Density-matrix conditions for a nine-site piece of the triangular lattice in the extended Hubbard model

The sites, with one orbital each, lie on a triangular grid:

   1       2
 3   4   5   6   7
       8   9

The 13 nearest-neighbour bonds are 3–4–5–6–7, 8–9, 1–3, 1–4, 2–5, 2–6, 4–8, 5–8, 5–9 and 6–9. The Hamiltonian is H = −t Σ hᵢⱼ + U Σ nᵢ↑nᵢ↓ + V Σ (nᵢ − 1)(nⱼ − 1), where hᵢⱼ = Σσ (c†ᵢσ cⱼσ + h.c.) hops along a bond. Here t = −1, U = 6 and V = 3 on the bonds, so energies are in units of |t|.

We bound E₀, the lowest energy of this finite lattice model with nine electrons and any spin, by minimizing ⟨H⟩ under conditions that every two-electron density matrix obeys. The dual solutions are verified in interval arithmetic.

Bounds are rounded outwards (lower ones down, upper ones up, after a tiny safety margin that can shift even round values). Gaps, gains and their percentages come from the printed numbers.

The one-electron levels are −2, −1.763, −1.287, −1, −0.379, 0.198, 0.878, 1.988 and 3.366, so nine free electrons leave an open shell, with one in the orbital at −0.379. The best determinant found gives E₀ ≤ −5.439 and a Lanczos vector of spin 1/2 over 15,876 determinants gives E₀ ≤ −6.658, a correlation energy of 1.219.

Averaged over spin rotations and the symmetry (1↔3), the one- and two-electron density matrices have 1218 distinct entries, which fix ⟨H⟩ and are tied by ⟨Σnᵢ⟩ = 9 and ⟨c†c(Σnᵢ − 9)⟩ = 0. Condition D asks for ⟨A†A⟩ ≥ 0 for every combination A of products cc, which gives blocks of 45 singlet and 36 triplet pairs. Alone, it lets all 36 electron pairs take the ground state of two electrons with the one-body terms divided by 8, after the products of charges are expanded. That energy is at least −3.1387 for a singlet and −3.1388 for a triplet, so E₀ ≥ 39 + 36×(−3.1388) = −73.9968. This puts 4.49 electrons in one orbital.

Q does the same for c†c†, and G for c†c less a constant, with 81 charge and 81 spin operators. T1 and T2 ask for ⟨A†A + AA†⟩ ≥ 0 with A made of ccc or of c†cc, in which three-electron terms cancel. Here their terms lie on at most two sites or on one of the 21 connected triples. Symmetry splits the blocks further.

conditions | largest block | seconds | E₀ ≥ | gap/correlation energy
DQ | 37 | 0.6 | −39.001 | 2653%
DG | 65 | 1.5 | −7.450 | 65%
DQG | 65 | 1.8 | −7.387 | 60%
DQG + T1 | 94 | 2.8 | −7.227 | 47%
DQG + T2 terms within a bond | 77 | 1.8 | −7.387 | 60%
DQG + T2 terms on any two sites | 179 | 2.7 | −7.358 | 57%
DQG + T1 + T2 | 290 | 8.9 | −7.106 | 37%
DQG at Sᶻ = ½, without the spin average | 129 | 25 | −7.283 | 51%

The optima found violate the missing conditions by these lowest eigenvalues, for A with a unit vector of coefficients over distinct products of spin orbitals.

optimum | Q (singlet, triplet) | G (charge, spin) | T1 (spin ½, 3/2) | T2 (spin ½, 3/2)
D | −3.5, −1.2 | −16, −3.7 | −3.5, −1.2 | −16, −3.7
DQ | imposed | −2.2, −0.96 | −0.50, −0.50 | −2.2, −0.98
DG | −0.10, −0.028 | imposed | −0.084, −0.022 | −0.074, −0.032
DQG | imposed | imposed | −0.028, −0.026 | −0.048, −0.027
DQG + T1 | imposed | imposed | imposed | −0.030, −0.020

A most violated T2 operator at the DQG optimum has 3%, 67% and 30% of its weight on one, two and three sites. Of the 0.281 that T1 and T2 gain together, T1 alone brings 57% and T2 within bonds 0%. Taking one block out of DQG lowers its unrounded bound by 31.614 for G's charge block, 0.347 for G's spin block, 0.044 for Q's singlets, 0.041 for D's singlets, 0.016 for Q's triplets and 0.004 for D's triplets. Some of the uncertified optimal moments compare with the symmetry-averaged trial state's as follows.

moment | DQ | DQG | all five | trial state
⟨n₁⟩ | 1.000 | 1.064 | 1.054 | 1.080
⟨n₂⟩ | 1.000 | 0.869 | 0.889 | 0.865
⟨n₄⟩ | 1.000 | 0.914 | 0.911 | 0.872
⟨n₅⟩ | 1.000 | 1.161 | 1.144 | 1.141
⟨n₆⟩ | 1.000 | 1.055 | 1.051 | 1.071
⟨n₁↑n₁↓⟩ | 0.000 | 0.155 | 0.151 | 0.171
⟨n₂↑n₂↓⟩ | 0.000 | 0.069 | 0.076 | 0.074
⟨n₄↑n₄↓⟩ | 0.000 | 0.160 | 0.147 | 0.100
⟨n₅↑n₅↓⟩ | 0.000 | 0.269 | 0.266 | 0.268
⟨n₆↑n₆↓⟩ | 0.000 | 0.203 | 0.207 | 0.219
⟨h₁₃⟩ | 0.000 | −1.268 | −1.248 | −1.519
⟨h₁₄⟩ | 0.000 | −0.652 | −0.647 | −0.503
⟨h₂₅⟩ | 0.000 | −1.050 | −1.102 | −1.244
⟨h₂₆⟩ | 0.000 | −0.757 | −0.721 | −0.694
⟨h₄₅⟩ | 0.000 | −0.724 | −0.752 | −0.766
⟨S₁·S₃⟩ | 0.000 | −0.386 | −0.362 | −0.491
⟨S₁·S₄⟩ | 0.000 | −0.078 | −0.063 | −0.010
⟨S₂·S₅⟩ | 0.000 | −0.242 | −0.272 | −0.307
⟨S₂·S₆⟩ | 0.000 | −0.110 | −0.098 | −0.078
natural occupation 4 | 1.000 | 1.698 | 1.678 | 1.771
natural occupation 5 | 1.000 | 1.053 | 1.070 | 0.998
natural occupation 6 | 1.000 | 0.436 | 0.413 | 0.275

As the electron number N varies, the first three rungs give these lower bounds.

N | best determinant | trial spin | E₀ ≤ | DQ | DG | DQG | last gap/correlation energy
5 | −5.807 | 1/2 | −6.133 | −17.347 | −6.427 | −6.385 | 77%
6 | −8.479 | 0 | −8.838 | −25.733 | −9.139 | −9.105 | 74%
7 | −8.882 | 1/2 | −9.446 | −31.406 | −10.122 | −10.064 | 110%
8 | −7.708 | 0 | −8.800 | −36.119 | −9.475 | −9.446 | 59%
9 | −5.439 | 1/2 | −6.658 | −39.001 | −7.450 | −7.387 | 60%
10 | −1.912 | 0 | −3.034 | −30.117 | −4.008 | −3.844 | 72%
11 | 2.414 | 1/2 | 1.591 | −19.117 | 0.769 | 1.066 | 64%